Gap of a valence-bond solid of spins 3/2 and 1

An infinite chain repeats the sites A, B, C, of spins 3/2, 1, 3/2. H = Σhᵢ has P(5/2) on AB, P(5/2) on BC and P(2) + 2P(3) on CA, where P(J) projects two neighbours on total spin J. Bound the bulk gap Δ.

All bounds are rounded outwards (lower ones down, upper ones up). The percentage width comes from the printed bounds, as does the percentage after “at least”, which is rounded down.

The ground state Ω has n = 1, 1, 2 spin-½ singlets on AB, BC, CA, which caps J at 3/2, 3/2, 1, and is unique by the AKLT argument. With x = Sᵢ·Sᵢ₊₁:
AB, BC: J = 1/2, 3/2, 5/2 has x = −5/2, −1, 3/2, so h = (2x + 5)(x + 1)/20
CA: J = 0, 1, 2, 3 has x = −15/4, −11/4, −3/4, 9/4, so h = −(4x + 15)(4x + 11)(4x − 17)/1920

Upper bounds. The single mode ΣuᵢSᵢᶻΩ is orthogonal to Ω. Sᵢᶻ raises a bond's total spin J by at most 1, so the bond costs K|uᵢ − uᵢ₊₁|², with K the product of the top J's probability, the mean squared matrix element and the first penalty. Correlations are ⟨SᵢᶻSⱼᶻ⟩ = (Sᵢ+1)(Sⱼ+1)/3 times −n/(n+2) for each bond between.
bond | J: probability | squared element | K | −n/(n+2)
AB | 1/2: 4/9, 3/2: 5/9 | 3/2 → 5/2: 3/10 | 1/6 | −1/3
BC | 1/2: 4/9, 3/2: 5/9 | 3/2 → 5/2: 3/10 | 1/6 | −1/3
CA | 0: 3/8, 1: 5/8 | 1 → 2: 2/3 | 5/12 | −1/2
For uᵢ = (−1)ⁱ a cell has energy 3 and squared norm 512/51, so Δ ≤ 153/512. Multiplying uᵢ by 1, 2, 1 on A, B, C changes these to 14/3 and 818/51, so Δ ≤ 119/409. Optimizing a plane wave that alters Ω's matrix-product tensors on 1, 2, 3, 4 sites (9, 30, 108, 336 parameters, 0.4 s) gives Δ ≤ 0.29092, 0.2665, 0.26559, 0.26551 at a phase per cell of π. On 3 sites, waves with Sᶻ = 0, 1, 2 give 0.26559, 0.26559, 0.649.

On three sites the penalized spins of the two bonds overlap by 6j symbols. The lowest sectors of h₁ + h₂ with several states in which both bonds can be penalized:
sites | total spin | bond spins | overlaps | least nonzero level
ABC | 1 | 5/2 × 5/2 | [[1/10]] | 9/10
ABC | 2 | 5/2 × 5/2 | [[3/10]] | 7/10
ABC | 3 | 5/2 × 5/2 | [[3/5]] | 2/5
BCA | 1 | 5/2 × 2 | [[√5/10]] | 20E² − 40E + 19 = 0, E = (10 − √5)/10
BCA | 2 | 5/2 × 2,3 | [[√35/10,√2/10]] | 100E³ − 400E² + 461E − 126 = 0, E = 0.3958
BCA | 3 | 5/2 × 2,3 | [[2√5/5,√5/5]] | 5E² − 20E + 19 = 0, E = (10 − √5)/5
CAB has the same least levels as BCA.
Over all sectors, listed or not, the nonzero levels are at least 2/5 on ABC; 0.3957 on BCA and CAB. As H² ≥ Σ(hᵢ + hᵢ₊₁)² − Σhᵢ², and h² is at most its largest weight times h, H² ≥ γH holds with γ, set by CA, equal to 0.3957 + 0.3957 − 2, which is not positive.

Lower bounds. Let εₘ be the least nonzero level of m consecutive terms with open ends. Terms more than 1 apart commute, so their products are ≥ 0, and ‖h‖ ≤ 2. Squaring the block and adding its translates, as Knabe did, then gives Δ ≥ (mεₘ − 2)/(m − 1), which no length below makes positive. Gosset and Mozgunov's weights j(m + 1 − j) on the terms give (28/27)(ε₆ − 3/14) at m = 6. More flexibly, a semidefinite program makes Σᵢⱼhᵢhⱼ/(m − |i − j|) − γΣhᵢ/m + Y⊗1 − 1⊗Y ≥ 0 on the block, where Y acts on the excited states of m − 1 terms, within each total spin. Over all translates Y cancels and only distant products are missing, so H² ≥ γH and Δ ≥ γ.
m | largest matrix | εₘ ≥ | its total spin and sites | Gosset–Mozgunov | unknowns in Y | γ | seconds
2 | 3 | 0.3957 | 2, BCA | none | 4 | fails (≈ −0.21) | 0.03
3 | 9 | 0.3398 | 2, BCAB | none | 36 | 0.196 | 0.2
4 | 30 | 0.3180 | 5/2, ABCAB | none | 336 | 0.2619 | 0.4
5 | 81 | 0.3104 | 2, BCABCA | 0.027 | 3247 | 0.26476 | 9
6 | 276 | 0.2942 | 2, BCABCAB | 0.0828 | – | not run | 0.6

What mattered at m = 4. Each version of that inequality is limited by a worst block state (uncertified), whose products at distance 0, 1, … add up to about the best γ, in units of its energy. With Y = 0 it has 16, 34, 34, 16% of its energy on successive terms (averaged over degenerate states), whereas Y forces equal shares, on average over where the block starts.
version | % of its energy in the leading parts of h | products by distance | γ
Y = 0 | CA(2): 37, AB(5/2): 31, BC(5/2): 31, the rest: 1 | 1.005, −0.964, 0.086, 0.001 | 0.126
no products beyond distance 1 | CA(2): 33, AB(5/2): 33, BC(5/2): 33, CA(3): 1 | 1.0064, −0.9427 | 0.0637
full | CA(2): 36, AB(5/2): 32, BC(5/2): 32, the rest: <1 | 1.004, −0.827, 0.084, 0.002 | 0.2619

So 0.26476 ≤ Δ ≤ 0.26551, a width of 0.28% of the upper bound. The bound from the best explicit u above is too high by at least 9.5%.